Temple's bound for an excited level of H₆⁵⁺ as a piece of the square lattice

Nuclei 1–6, each of charge 1, are fixed in the xy plane at (0,0), (0,1), (1,0), (1,1), (1,2) and (2,1), in units of 2. An electron in ℝ³, at distances r₁, …, r₆ from them, has H = −½Δ − 1/r₁ − … − 1/r₆ in atomic units. We enclose the lowest level E that transforms like z under C₂v, about the centroid, from a trial function's mean ⟨H⟩ and variance σ².

Bounds are rounded outwards (lower ones down, upper ones up), and gaps come from the printed numbers. Each basis's ⟨H⟩ and Eckart's numerator are rounded up, and ρ and Eckart's denominator down.

The point group C₂v makes the sites within {2,3} and {5,6} equivalent. The distances, which the sums use unrounded, are
site | to 1 | to 2 | to 3 | to 4 | to 5 | to 6 | others' charge/distance, summed
1 | 0 | 2 | 2 | 2.83 | 4.47 | 4.47 | 1.80
2 | 2 | 0 | 2.83 | 2 | 2.83 | 4 | 1.96
4 | 2.83 | 2 | 2 | 0 | 2 | 2 | 2.35
5 | 4.47 | 2.83 | 4 | 2 | 0 | 2.83 | 1.68

All trial functions below have E's symmetry. If ρ is at most the next level of that symmetry, then ⟨(H−E)(H−ρ)⟩ ≥ 0, so E ≥ ⟨H⟩ − σ²/(ρ − ⟨H⟩) once ⟨H⟩ < ρ. Birman–Schwinger with N Sturmian shells on each of the 6 sites and a bounded tail certifies these floors under the first three such levels:
N | lowest | second | third | time
2 | −2.49 | −2.39 | −2.30 | 50 ms
4 | −1.86 | −1.52 | −1.23 | 40 ms
6 | −1.83 | −1.45 | −1.13 | 60 ms
8 | −1.83 | −1.44 | −1.12 | 0.1 s
12 | −1.83 | −1.44 | −1.12 | 2.0 s
14 | −1.823 | −1.435 | −1.113 | 7.1 s
So take ρ = −1.44.

Now give each site Gaussians with exponents 0.015×2.5ʲ, j = 0–16 for p, 0–7 for d and 2–5 for f, and keep their combinations of that symmetry; the interval integrals take 26 s. Temple uses the Ritz vector, and Lehmann's bound is Temple's maximized over the basis, which grows in j or in angular momentum, whichever gives the smaller σ². The split is the percentage of σ² within 0.1 of a site, from 0.1 to 1, and beyond 1 (uncertified).
basis | size | ⟨H⟩ | σ² ≤ | split | Temple | Lehmann | its gap/(−E)
p, j≤4 | 20 | −1.8117 | 0.0291 | 1/45/54 | −1.890 | −1.877 | 3.6%
pd, j≤4 | 50 | −1.8205 | 0.0152 | 2/75/23 | −1.861 | −1.859 | 2.1%
pd, j≤6 | 70 | −1.82194 | 0.00319 | 6/37/57 | −1.8303 | −1.8297 | 0.43%
pdf, j≤6 | 110 | −1.82242 | 0.00129 | 15/75/10 | −1.8258 | −1.8258 | 0.19%
pdf, j≤8 | 124 | −1.822447 | 0.000207 | 28/20/52 | −1.82299 | −1.82295 | 0.028%
pdf, j≤11 | 136 | −1.822447 | 0.000136 | 3/18/79 | −1.82281 | −1.82274 | 0.016%
pdf, j≤16 | 156 | −1.822447 | 0.000137 | 3/18/79 | −1.82281 | −1.82274 | 0.016%
In the last row Temple's bound is 0.000137/0.382 ≈ 0.00036 under ⟨H⟩, and beats the Sturmian floor −1.823.

Raising the top exponent from 3.7 to 23 divides σ² by 6.2 and lifts Temple's bound by 0.0028, while the unrounded ⟨H⟩ moves by 2×10⁻⁵.

Leaving out some of the 156 functions moves the two unrounded bounds as follows:
left out | ⟨H⟩ rises by | Lehmann falls by
j>8 | 1.5×10⁻⁷ | 0.00021
exponents up to 0.0375 | 1.7×10⁻⁶ | 1.1×10⁻⁵
d | 0.0039 | 0.0043
f | 0.00049 | 0.0040
those on {1} | 0.00053 | 0.0012
those on {2,3} | 0.0022 | 0.0083
those on {4} | 0.0059 | 0.023
those on {5,6} | 0.00057 | 0.0024

The second level's floor from N = 2, −2.39, is under E itself and can't serve as ρ. With ρ = −1.52 from N = 4, Temple's last gap would be 0.00045 in place of 0.00036. Lehmann's method with two levels under ρ = −1.12 gives E ≥ −1.82261. Its floor for the second level of this symmetry, with the second Ritz value, puts that level in [−1.43475, −1.43430], which is [0.38769, 0.38831] above E. By Eckart's inequality, at most (⟨H⟩ − E)/(ρ − E) ≤ 0.00017/0.382 ≤ 0.00045 of the last Ritz vector's squared norm lies outside the true state. Altogether −1.82261 ≤ E ≤ −1.822447.